CH⁶⁺ at a bond length of 0.15: finding a lower bound with a short, complete proof

An electron moves around two fixed nuclei on the z axis: A, of charge 6, at z = −0.075, and B, of charge 1, at z = 0.075. Its distances are a from A and b from B. E is the ground-state energy. In atomic units, without the constant Coulomb energy between A and B,
  H = −∇²/2 + V, with V = −6/a − 1/b.
A large variational calculation gives a computed E, which guides the searches but is not used in the proofs. The task is to prove a lower bound without a basis set, and to find an upper bound.

Use the prolate spheroidal coordinates λ = 20(a + b)/3 and μ = 20(a − b)/3, and let p = λ² − μ², so that λ ≥ 1, −1 ≤ μ ≤ 1 and V = 200μ/(3p) − 280λ/(3p). The lowest state is unique and has no nodes, so it is a function of λ and μ. With Δ = ∇²,
  |∇λ|² = 1600(λ² − 1)/(9p), |∇μ|² = 1600(1 − μ²)/(9p), ∇λ·∇μ = 0, Δλ = 3200λ/(9p), Δμ = −3200μ/(9p).

The local energy of φ = exp(−S) is
  W = Hφ/φ = V + ΔS/2 − |∇S|²/2.
For any state ψ of this form, integration by parts gives ⟨ψ|H − W|ψ⟩ = ∫|∇ψ − ψ∇φ/φ|²/2 ≥ 0, so E ≥ inf W (Barta's inequality). Here S must be finite inside the region. It may have cusps, but no kink across a surface, which would add a delta function to W. To be checked by hand, the proof must be short, so allow at most 15 terms in the numerator of W minus a constant, as one fraction in λ and μ. Limits are for ε → 0⁺. Proved bounds are rounded outwards, the window comes from the printed bounds, and its percentage is rounded up.

A beam search adds simple terms to S one at a time, within that limit, with constants sized from the variational calculation. At each step it keeps up to three forms of S, judged by their gap to the computed E and the length of the numerator, and in all it tries about 80. The steps below retrace the start of the winning form, and show in hindsight that all but the last fall short of the final bound. Each new term is compared with others that are picked afterwards, from those that do clearly worse, or from the best few of those that are too long for the search.

Start with S = αλ + βμ, for which
  W = −800α²(λ² − 1)/(9p) − 800β²(1 − μ²)/(9p) + 40(40α − 21)λ/(9p) + 200(3 − 8β)μ/(9p).
A search over simple configurations finds a few that bound inf W from above.
  At λ = 1, μ = ε − 1 (at A), εW tends to C₁ = 800α/9 + 800β/9 − 80, which must not be negative.
  At λ = 3, μ = 1 (on the axis, 0.15 from B), W is W₁ = −800α²/9 + 200α/3 − 200β/9 − 80/3.
So inf W ≤ W₁ + C₁/4 = −800α²/9 + 800α/9 − 140/3 = −220/9 − 200(2α − 1)²/9. Whatever the coefficients, that is at most −24.4.

Some candidates for a term γf, with all the coefficients optimized (computed):
  f | terms in the numerator | best γ | inf W
  λμ | 7 | no gain (meaning under about 1% of what is left to gain)
  μ²/(0.5 + μ²) | 21 | −0.026 | −24.04
  μ² | 7 | −0.019 | −23.15
  λμ² | 11 | −0.014 | −23.82
  μ⁴/λ² | 15 | −0.033 | −24.15
  λ² | 7 | no gain
Another candidate within the limit, ln(4 − μ), does better at this step. But the winning form has f = μ², for which Δf = 3200(1 − 3μ²)/(9p), so that S = αλ + βμ + γμ² and
  W = 1600γ(1 − μ²)/(9p) − 800α²(λ² − 1)/(9p) + 40(40α − 21)λ/(9p) + 200(3 − 8β)μ/(9p) − 3200γμ²/(9p) − 800(1 − μ²)(β + 2γμ)²/(9p).
A search over simple configurations finds a few that bound inf W from above.
  At λ = 2, μ = −2/3 (0.10 from A), W is W₁ = −75α² − 125β²/9 + 1000βγ/27 − 2000γ²/81 + 100α + 100β/3 − 50γ/3 − 65.
  At λ = 2, μ = 1 (on the axis, 0.075 from B), W is W₂ = −800α²/9 + 3200α/27 − 1600β/27 − 3200γ/27 − 40.
  At λ = 3, μ = 0 (in the midplane), W is W₃ = −6400α²/81 − 800β²/81 + 1600α/27 + 1600γ/81 − 280/9.
So inf W ≤ 19W₁/50 + 2W₂/25 + 27W₃/50 = −1409α²/18 − 191β²/18 + 380βγ/27 − 760γ²/81 + 2146α/27 + 214β/27 − 139γ/27 − 447/10, which is concave. Whatever the coefficients, that is at most −23.04.

Some candidates for a term δf, with all the coefficients optimized (computed):
  f | terms in the numerator | best δ | inf W
  μ⁵ | 12 | −0.0012 | −23.09
  μ³ | 9 | −0.0023 | −23.05
  1/λ² | 12 | 0.0048 | −23.08
  ln(λ) | 9 | −0.013 | −22.97
  ln(30 + λ² − μ²) | 28 | 0.071 | −22.96
The winning form has f = ln(λ), for which Δf = 1600(1/λ² + 1)/(9p), so that S = αλ + βμ + γμ² + δ ln(λ).
The winning form has one more term, μ³, which raises inf W to about −22.867 (computed). But no short proof is found beyond this step, so stop here.
This step's optimum has α ≈ 0.504, β ≈ 0.378, γ ≈ −0.0190 and δ ≈ −0.0135. To leave room to round the coefficients, aim for E ≥ −23.

Round the coefficients to fractions one at a time, optimizing the rest again. Repeat with larger denominators, and keep the shortest proof found. With S = 0.505λ + 0.378μ − 0.019μ² − 0.014 ln(λ),
  p(V + 23) = 23λ² − 280λ/3 + 200μ/3 − 23μ²
  pΔS/2 = −56/(45λ²) − 56/45 + 808λ/9 − 152/45 − 336μ/5 + 152μ²/15
  p|∇S|²/2 = 800(101/200 − 7/(500λ))²(λ² − 1)/9 + 800(1 − μ²)(189/500 − 19μ/500)²/9
The variables separate, as p(W + 23) = F + G with
  F = −6902/(5625λ²) − 1414/(1125λ) + 240829/11250 − 862λ/375 + 149λ²/450
  G = −152/45 − 8μ/15 − 193μ²/15 − 800(1 − μ²)(189/500 − 19μ/500)²/9
Numerically, F is lowest near λ = 3.17, at 16.929, and G near μ = −0.54, at −16.842. As p > 0, it is enough to prove F ≥ 16.9 and G ≥ −16.9.
Clearing the denominators of F,
  N = 11250λ²(F − 16.9) = −13804 − 14140λ + 50704λ² − 25860λ³ + 3725λ⁴
Put λ = 1 + w, with w ≥ 0. Then
  N = 625 + 24588w − 4526w² − 10960w³ + 3725w⁴
Rounding each coefficient down gives N ≥ 5Q, where
  Q = 125 + 4900w − 906w² − 2200w³ + 744w⁴
    Its terms come closest to cancelling near w = 2.2, so try simple squares, including some that are small there, and choose among them by linear programming:
    = 2w(350 + 97w)(7 − 3w)²/7 + 484w²(2 − w)² + 125 + 74w⁴/7
Clearing the denominators of G,
  M = 11250(16.9 + G) = 9241 + 22728μ − 3310μ² − 28728μ³ + 1444μ⁴
Put μ = 2v − 1, with 0 ≤ v ≤ 1. Then
  M = 13375 − 125224v + 366152v² − 276032v³ + 23104v⁴ = 700(1 − v)(4 − 17v)² + 2000(1 − 5v + 4v²)² + 4v²(1 − v)(657 + 2224v) + 175 + 1176v + 24v²
In the final forms, every term is a product of squares and of factors that are nonnegative in the allowed ranges, so W ≥ −23 everywhere, and E ≥ −23.

For an upper bound, try ψ = P exp(−S), with S = αλ and P a polynomial. With the parameters optimized (computed), a constant polynomial gives −21.038.
For one more term in it, 10 candidates are tried. The best, and a few of those that do clearly worse, would give:
  λ²: −21.041
  μ: −22.718
  μ³: −21.830
Keep μ.
The other nine are tried for the next term, and are listed in the same way:
  λ²: −22.718
  λ²μ²: −22.733
  μ²: −22.795
Keep μ².

Take S = 51λ/103 and P = 23 − 9μ + 2μ². By the variational principle E ≤ ⟨WP² + |∇P|²/2⟩/⟨P²⟩, where ⟨X⟩ is the mean of X with weight exp(−2S). Here
  W = V + ΔS/2 − |∇S|²/2 = 40(17340 − 4223λ + 53045μ − 17340λ²)/(31827p)
  P² = 529 − 414μ + 173μ² − 36μ³ + 4μ⁴
  |∇P|²/2 = 800(81 − 72μ − 65μ² + 72μ³ − 16μ⁴)/(9p)
The volume element is proportional to λ² − μ², with μ from −1 to 1 and λ from 1 to ∞. Every integrand is then a polynomial times exp(−kλ), and the integrals Aₙ of λⁿ exp(−kλ) obey Aₙ = A₀ + nAₙ₋₁/k.
With the exact means, ⟨P²⟩ ≈ 584.148 and ⟨WP² + |∇P|²/2⟩ ≈ −13315.0, which proves E ≤ −22.793.

Together, −23 ≤ E ≤ −22.793, a window of 0.207. The continuum starts at 0, so the state is bound, and the window is at most 0.91% of its binding energy.